Three-index conditions on a few orbitals: triplet thioformaldehyde (H₂CS) with C–H1 at 1.6 Å, (6e, 6o)

The model geometry, chosen for the triplet, is Cs, with these bond lengths in Å: C–S 1.69; each C–H 1.10. Angles: H1–C–H2 119°, H1–C–S 119°. From there C–H1 is set to 1.6 Å, the pieces moving rigidly. H is the Coulomb Hamiltonian of 6 electrons in the 6 natural orbitals of a triplet CASSCF/cc-pVDZ solution, with 9 inner orbitals kept full. This finite model is defined by its integrals in double precision, and its lower bounds say nothing about the continuum.

Orbitals (main atomic weights):
1: σ(C–S); S 3p 52%, C 2p 29%
2: σ(C–H1); H1 1s 43%, C 2p 41%
3: mixed; S 3p 67%, C 2p 27%
4: mixed; C 2p 57%, S 3p 36%
5: σ*(C–H1); H1 1s 49%, C 2p 33%
6: σ*(C–S); S 3p 39%, C 2p 33%

The determinant Φ with occupations |221100⟩ and unpaired spins up lies at −436.4042 hartree. E is H's lowest triplet eigenvalue, in millihartree (mEh) from there, and −E will be called the correlation energy. On which orbitals must T1 and T2′ be imposed to mend the DQG lower bound?

Energy bounds are rounded outwards (lower ones down, upper ones up). The gaps and percentages that follow come from the printed numbers.

⟨H⟩ is linear in the one- and two-electron density matrices (the moments), so its minimum under conditions that every state obeys is a lower bound, here certified in interval arithmetic. The minimizing moments are called the optimum. With annihilators a, occupations n = a†a and their total N, ⟨B†B⟩ ≥ 0 for any linear combination B of monomials aa (D), a†a† (Q) or a†a (G). For aaa (T1) or a†aa (T2), the three-electron terms cancel in ⟨B†B + BB†⟩ ≥ 0. T2′ is ⟨B†B + CC†⟩ ≥ 0, where C is of type a†aa and B adds single annihilators to it. With S_z = S = 1, the sum rules are ⟨X(N↑ − 4)⟩ = ⟨X(N↓ − 2)⟩ = ⟨XS₊⟩ = 0 for X = 1 or a†a.

Full CI (189 triplet functions) gives a state Ψ with the leading weights |221100⟩ 0.939, |201120⟩ 0.029, |021102⟩ 0.0066, |212010⟩ 0.0059, |210210⟩ 0.0038, |211020⟩ 0.0030 and occupations 1.978, 1.916, 1.003, 0.997, 0.085, 0.021. Ψ proves E ≤ −55.7011 and is numerically exact, so a lower bound's gap to that is its own slack. DQG gives E ≥ −58.01 in 0.7 s, a gap of 2.3089 mEh, or 4.1% of the correlation energy.

Restricted to k orbitals, T1 and T2′ are matrices with one row for each operator, or C(2k,3) + 2k C(2k,2) + 2k rows. The DQG optimum, with (uncertified) occupations 1.975, 1.913, 1.003, 0.997, 0.089, 0.024, violates them by over 10⁻⁵ on 0 of the 15 pairs, 10 of the 20 triples and 15 of the 15 quadruples of orbitals. An eigenvalue is the least value of a condition's mean square over B with coefficients of norm 1. Each line below adds the conditions on one of the most violated sets to DQG, or on all sets of a size at once, as separate matrices.
orbitals | rows | lowest eigenvalue | E ≥ | DQG gap closed
{1,2,6} | 116 | −0.00089 | −57.94 | 3.0%
{1,5,6} | 116 | −0.00070 | −57.99 | 0.9%
{2,5,6} | 116 | −0.00054 | −58.01 | 0%
{1,2,5,6} | 288 | −0.0028 | −57.445 | 24%
{1,2,4,6} | 288 | −0.0016 | −57.86 | 6.5%
{1,3,4,6} | 288 | −0.0015 | −57.91 | 4.3%
{1,2,4,5} | 288 | −0.0014 | −57.95 | 2.6%
all pairs | 480 | – | −58.01 | 0%
all triples | 2320 | – | −57.93 | 3.5%
all quadruples | 4320 | – | −57.257 | 33%

Now grow the best of those quadruples, 1 [σ(C–S)], 2 [σ(C–H1)], 5 [σ*(C–H1)] and 6 [σ*(C–S)], by adding each time the orbital that exposes the lowest eigenvalue. The DQG optimum violates T1 on the set. Take B₁ = a₅↑a₂↓a₂↑ and B₂ = a₆↓a₂↑a₁↑ (braces are anticommutators).
rounded mean of | Ψ | DQG
{B₁†, B₁} = n₂↑n₂↓n₅↑ + (1−n₂↑)(1−n₂↓)(1−n₅↑) = 1 − n₂↑ − n₂↓ − n₅↑ + n₂↑n₂↓ + n₂↑n₅↑ + n₂↓n₅↑ | 0.0014 | 0.0009
{B₂†, B₂} = n₁↑n₂↑n₆↓ + (1−n₁↑)(1−n₂↑)(1−n₆↓) | 0.0014 | 0.0008
{B₁†, B₂} = −[n₂↑ + (1−n₂↑)]a†₂↓a†₅↑a₆↓a₁↑ = −a†₂↓a†₅↑a₆↓a₁↑ | 0.0005 | 0.0015
In the last column the cross term's size exceeds the Cauchy–Schwarz limit √(0.0009×0.0008) = 0.0008. For B = B₁ − B₂, ⟨B†B + BB†⟩ = 0.0009 + 0.0008 − 2×0.0015 = −0.0013, against 0.0018 in Ψ.
The DQG optimum violates T2′ on the set. Take B₁ = a†₁↑a₅↑a₁↓, B₂ = a†₂↓a₆↓a₁↓ and B₃ = a†₂↑a₆↑a₁↓.
rounded mean of | Ψ | DQG
{B₁†, B₁} = (1−n₁↑)n₁↓n₅↑ + n₁↑(1−n₁↓)(1−n₅↑) = n₁↑ − n₁↑n₁↓ − n₁↑n₅↑ + n₁↓n₅↑ | 0.00395 | 0.00227
{B₂†, B₂} = n₁↓(1−n₂↓)n₆↓ + (1−n₁↓)n₂↓(1−n₆↓) | 0.00306 | 0.00170
{B₃†, B₃} = n₁↓(1−n₂↑)n₆↑ + (1−n₁↓)n₂↑(1−n₆↑) | 0.00255 | 0.00139
{B₁†, B₂} = −[n₁↓ + (1−n₁↓)]a†₂↓a†₅↑a₆↓a₁↑ = −a†₂↓a†₅↑a₆↓a₁↑ | 0.00047 | 0.00154
{B₁†, B₃} = −[n₁↓ + (1−n₁↓)]a†₂↑a†₅↑a₆↑a₁↑ = −a†₂↑a†₅↑a₆↑a₁↑ | 0.00020 | 0.00026
{B₂†, B₃} = −[n₁↓ + (1−n₁↓)]a†₂↑a†₆↓a₆↑a₂↓ = −a†₂↑a†₆↓a₆↑a₂↓ | −0.00035 | −0.00109
For B = B₁ − B₂ − B₃, the last column gives ⟨B†B + BB†⟩ = 0.00227 + 0.00170 + 0.00139 − 2×0.00154 − 2×0.00026 − 2×0.00109 = −0.00042, against 0.00752 in Ψ. With 288 rows on {1,2,5,6} (0.9 s), E ≥ −57.445: 24% of the DQG gap is closed.

Adding orbital 3 or 4 would expose an eigenvalue of −0.0019 or −0.0022, so 4 [mixed] is next. With 580 rows on {1,2,4,5,6} (1.8 s), E ≥ −56.761: 54% of the DQG gap is closed.

Orbital 3 [mixed] comes last. The previous optimum violates T1 on the enlarged set. Take B₁ = a₆↓a₄↓a₂↑ and B₂ = a₆↓a₄↓a₃↑.
rounded mean of | Ψ | optimum
{B₁†, B₁} = n₂↑n₄↓n₆↓ + (1−n₂↑)(1−n₄↓)(1−n₆↓) = 1 − n₂↑ − n₄↓ − n₆↓ + n₂↑n₄↓ + n₂↑n₆↓ + n₄↓n₆↓ | 0.03089 | 0.03132
{B₂†, B₂} = n₃↑n₄↓n₆↓ + (1−n₃↑)(1−n₄↓)(1−n₆↓) | 0.00111 | 0.00094
{B₁†, B₂} = [n₄↓n₆↓ − (1−n₄↓)(1−n₆↓)]a†₂↑a₃↑ = −(1 − n₄↓ − n₆↓)a†₂↑a₃↑ | −0.00484 | −0.00563
In the last column the cross term's size exceeds the Cauchy–Schwarz limit √(0.03132×0.00094) = 0.00543. For B = B₁ + 5B₂, ⟨B†B + BB†⟩ = 0.03132 + 25×0.00094 − 10×0.00563 = −0.00148, against 0.01024 in Ψ. With 1,024 rows on {1,2,3,4,5,6} (6.2 s), E ≥ −55.7497: 98% of the DQG gap is closed, and 0.0486 mEh (0.087% of the correlation energy) is left.

Leaving one orbital out loses part of the full gain, from DQG to T1 and T2′ on all orbitals:
orbital | occupation in Ψ | E ≥ | share of the full gain lost
1 [σ(C–S)] | 1.978 | −57.478 | 76%
2 [σ(C–H1)] | 1.916 | −57.339 | 70%
3 [mixed] | 1.003 | −56.761 | 45%
4 [mixed] | 0.997 | −56.846 | 49%
5 [σ*(C–H1)] | 0.085 | −57.415 | 74%
6 [σ*(C–S)] | 0.021 | −57.351 | 71%

So 5 of the 6 orbitals, with 57% of the rows, bring 55% of what all 6 gain.